Closed-form bounds for a 16-site piece of the square lattice in the Hubbard model

The sites, with one orbital each, lie on a square grid:

 1   2   3
 4   5   6   7   8
 9  10  11  12  13  14
        15  16

The 22 nearest-neighbour bonds are 1–2–3, 4–5–6–7–8, 9–10–11–12–13–14, 15–16, 1–4, 2–5, 3–6, 4–9, 5–10, 6–11, 7–12, 8–13, 11–15 and 12–16. The Hamiltonian is H = −t Σ hᵢⱼ + U Σ nᵢ↑nᵢ↓, where hᵢⱼ = Σσ (c†ᵢσ cⱼσ + h.c.) hops along a bond. Here t = 1 and U = 2.4, so energies are in units of t.

We bracket E₀, the lowest energy of this finite lattice model with 16 electrons, from the bond graph and its spectrum. Working figures are rounded, while bounds come from interval arithmetic.

Bounds are rounded outwards (lower ones down, upper ones up), and working figures to the nearest. Gaps and percentages come from the printed bounds, and a percentage after “at least” is rounded down.

The graph is bipartite, with the eight sites 1, 3, 5, 7, 9, 11, 13 and 16 on one sublattice and eight on the other, so by Lieb's theorem the ground state has spin 0. Its adjacency matrix A has four zero eigenvalues, and the others are ±x, where y = x² solves y⁶ − 22y⁵ + 172y⁴ − 607y³ + 1023y² − 766y + 187 = 0. So x = 3.0996, 2.4160, 1.6406, 1.4604, 1.1296 and 0.6747. Dropping the repulsion gives E₀ ≥ −2Σx ≥ −20.842.

At half filling the repulsion equals 1.2Σ(nᵢ − 1)². Give each site all of its repulsion and half of each hop. Its d neighbours act as one orbital with hopping √d/2, so that star's lowest energy is 0.6 − √(0.36 + d). With one of degree 1, six of degree 2, five of degree 3 and four of degree 4, E₀ ≥ −0.5662 − 6×0.9363 − 5×1.2331 − 4×1.4881 = −18.3019.

Langer and Mattis's bound splits H − 9.6 by spin, into two copies of Tσ + 0.6Σsᵢ(nᵢσ − ½), where Tσ is one spin's hopping and sᵢ = 2nᵢ,−σ − 1 = ±1 is conserved. With s the diagonal matrix of those signs, each is at least −½tr√(A² + 0.36 − 0.6(As + sA)). Changing sign on one sublattice reverses only the last term, so by concavity it can be dropped:
E₀ ≥ 9.6 − tr√(A² + 0.36) ≈ 9.6 − 2(3.1571 + 2.4894 + 1.7469 + 1.5789 + 1.2791 + 0.9029) − 4×0.6 = −15.1086, and the certified bound is E₀ ≥ −15.109.

For upper bounds, let the two spins fill the negative levels of −A with opposite staggered potentials ±Δ. At Δ = 0.7, with ω = √(x² + Δ²), each eigenvalue ±x contributes −x²/ω to the hopping energy and Δ/ω to the total staggered moment.

x | eigenvalues | ω | x²/ω | Δ/ω
3.0996 | 2 | 3.1777 | 3.0234 | 0.2203
2.4160 | 2 | 2.5154 | 2.3205 | 0.2783
1.6406 | 2 | 1.7837 | 1.5090 | 0.3924
1.4604 | 2 | 1.6195 | 1.3169 | 0.4322
1.1296 | 2 | 1.3289 | 0.9602 | 0.5268
0.6747 | 2 | 0.9722 | 0.4682 | 0.7200
0.0000 | 4 | 0.7000 | 0.0000 | 1.0000

The hopping energy is −19.1964, and the moment per site is m = 0.57125. Each site's double occupancy is (1 − mᵢ²)/4, and uneven moments only lower the total, so this spin-density wave's repulsion is at most 9.6(1 − m²) ≈ 6.4673, and E₀ ≤ −12.729. A self-consistent unrestricted determinant reaches −12.779, with |n↑ − n↓| = 0.69 (14), 0.65 (8), 0.63 (3, 15), 0.62 (9), 0.61 (16), 0.60 (1, 5), 0.53 (12), 0.52 (4), 0.51 (10), 0.50 (2), 0.49 (11), 0.48 (7) and 0.43 (6, 13) on the sites in brackets.

A product of singlets puts the two-electron ground state on 1–2, 3–6, 4–9, 5–10, 7–8, 11–15, 12–16 and 13–14 (1.2 − √5.44 = −1.1324 each). The other 14 bonds average to zero, so E₀ ≤ −9.059.

With the unrestricted determinant, −15.109 ≤ E₀ ≤ −12.779, a gap of 18% of that state's binding energy from separate sites. A matrix-product state of bond dimension 200 reaches −13.637, so at least 36% of that gap is on the upper side. Redoing the closed-form constructions at other U gives:

U | E₀ ≥ | ≤ spin-density wave | ≤ product of singlets | gap to the best of these
0.5 | −19.411 | −18.984 | −14.124 | 2.2%
1 | −18.113 | −17.183 | −12.492 | 5.4%
2 | −15.882 | −13.881 | −9.888 | 14%
4 | −12.556 | −9.253 | −6.627 | 36%
8 | −8.593 | −5.221 | −3.777 | 65%
16 | −5.056 | −2.712 | −1.969 | 86%